Exactly solvable pieces for the spin-1/2 Heisenberg model on a five-coordinated tetragonal net, J = (1, 1/2, 3/4)

Spins 1/2 sit on an infinite five-coordinated tetragonal net. Its 3D cell has eight sites (A1 to A8), and A6(1,−1,0) is A6 shifted by (1,−1,0) cells. Each cell's 20 bonds form three symmetry classes:
class 1, J₁ = 1: A1–A6, A1–A6(1,−1,0), A2–A4, A2–A4(−1,1,0), A3–A7(1,0,0), A3–A7(0,−1,0), A5–A8, A5–A8(1,1,0) (making chains)
class 2, J₂ = 1/2: A1–A3, A1–A8(0,0,1), A2–A5(−1,0,0), A2–A7, A3–A4, A4–A8, A5–A6(1,0,−1), A6–A7 (making chains)
class 3, J₃ = 3/4: A1–A2, A3–A5, A4–A6(1,−1,−1), A7–A8(0,1,1) (making dimers)
H = Σ J Sᵢ·Sⱼ counts each bond once, with ħ = 1. Bound the ground-state energy per site, e.

Decimal bounds are rounded outwards (lower ones down, upper ones up). Gaps and percentages come from the printed numbers.

Let cₖ be the mean of ⟨S·S⟩ over class k. The classes have 1, 1 and 1/2 bonds per site, so e = c₁ + (1/2)c₂ + (3/8)c₃. An operator inequality on a small piece, averaged over its symmetry copies, constrains c₁, c₂ and c₃ in any state. Minimizing e under such constraints gives a lower bound. A piece's sites are numbered as listed, and a sum of spins shares its letter with its quantum number.

Single bonds allow −3/4 ≤ c₁, c₂, c₃ ≤ 1/4, so e ≥ −45/32, with the optimum c = (−3/4, −3/4, −3/4).

Stars.
(a) On the three-arm star {A1, A2, A6, A6(1,−1,0)}, K = S₂+S₃+S₄ and T = S₁+K give S₁·K = (1/2)T(T+1) − (1/2)K(K+1) − 3/8, with minimum −5/4 at (K, T) = (3/2, 1) (next −3/4 at (1/2, 0), then 1/4 at (1/2, 1)). Its bonds 1–3, 1–4 (class 1) and 1–2 (class 3) give 2c₁ + c₃ ≥ −5/4, which the last optimum's −9/4 violates.
(b) On the four-arm star {A1, A3, A6, A8(0,0,1), A6(1,−1,0)}, K = S₂+S₃+S₄+S₅ and T = S₁+K give S₁·K = (1/2)T(T+1) − (1/2)K(K+1) − 3/8, with minimum −3/2 at (K, T) = (2, 3/2) (next −1 at (1, 1/2), then 0 at (0, 1/2)). Its bonds 1–3, 1–5 (class 1) and 1–2, 1–4 (class 2) give 2c₁ + 2c₂ ≥ −3/2, which the last optimum's −3 violates.
(c) The four-arm star {A1, A2, A3, A6, A6(1,−1,0)} has the levels of (b). Its bonds 1–4, 1–5 (class 1), 1–3 (class 2) and 1–2 (class 3) give 2c₁ + c₂ + c₃ ≥ −3/2, which the last optimum's −3 violates.
By (a), (b) and (c), e = (1/8)(2c₁ + c₃) + (1/8)(2c₁ + 2c₂) + (1/4)(2c₁ + c₂ + c₃) ≥ −5/32 − 3/16 − 3/8 = −23/32, now at c = (−1/2, −1/4, −1/4).

Complete multipartite pieces.
(d) On the square {A1, A4, A2, A3} (opposite corners first), K = S₁+S₂, L = S₃+S₄ and T = K+L give K·L = (1/2)T(T+1) − (1/2)L(L+1) − (1/2)K(K+1), with minimum −2 at (K, L, T) = (1, 1, 0) (next −1 at (1, 1, 1)). Its bonds 2–3 (class 1), 1–4, 2–4 (class 2) and 1–3 (class 3) give c₁ + 2c₂ + c₃ ≥ −2, which the last optimum's −5/4 satisfies.
They gain nothing, as c = (−1/2, −1/4, −1/4) still satisfies the one inequality kept for these pieces.

Trial states give upper bounds.
Put A2, A3, A6 and A8 down and A1, A4, A5 and A7 up in every cell. Then 8 of 8, 8 of 8 and 4 of 4 bonds are antiparallel, so c = (−1/4, −1/4, −1/4) and e ≤ −15/32 = −0.46875.
On each antiparallel bond, with i up and j down, now apply exp(−2iθ SˣᵢSʸⱼ), and write s = sin θ, u = cos θ. These gates commute, and a partner of spin S shortens a site's mean spin by u^(2S). Summing 2S over a site's partners gives m = 5. With g = uᵐ⁻¹, a gated bond's ⟨S·S⟩ is multiplied by gᵢgⱼ + s(gᵢ + gⱼ):
  c₁ = −(1/4)u⁸ − (1/2)su⁴
  c₂ = −(1/4)u⁸ − (1/2)su⁴
  c₃ = −(1/4)u⁸ − (1/2)su⁴
At s = 0.21, c ≈ (−0.30468, −0.30468, −0.30468) and e ≤ −0.5712.

Each row keeps the pieces above it, except in the last column. Gaps run from the exact fractions above to the −0.5712 of the gated state, relative to its magnitude.
pieces added | inequalities kept for these pieces (the strongest for each left side) | e ≥ | gap | e ≥ from these and single bonds
single bonds | 6 | −1.4063 | 146% | −1.4063
stars | 13 | −0.7188 | 26% | −0.7188
complete multipartite pieces | 1 | −0.7188 | 26% | −1.1563
The last column also rests on:
  for complete multipartite pieces, e = (3/4)c₁ + (1/8)c₃ + (1/4)(c₁ + 2c₂ + c₃) ≥ −9/16 − 3/32 − 1/2 = −37/32
Of the inequalities kept in all rows together, ten aren't printed above, as no bound in the table needs them.

So −0.7188 ≤ e ≤ −0.5712. The gated state leaves slack 0.3360 in (a), 0.2813 in (b) and 0.2813 in (c). Multiplied by 1/8, 1/8 and 1/4, that is 28%, 24% and 48% of the gap of 0.1476. With e ≤ −0.5712, the inequalities above force c₁ ≤ 0.031; −0.741 ≤ c₂ ≤ 0.171.

Varying J₃ alone also uses:
  2c₁ + c₂ ≥ −5/4, from equal weights on the three-arm star {A1, A3, A6, A6(1,−1,0)}
The bound is then a broken line:
J₃ | optimal c | e ≥
0 to 1 | (−1/2, −1/4, −1/4) | −5/8 − (1/8)J₃
1 to 2 | (−1/4, −1/4, −3/4) | −3/8 − (3/8)J₃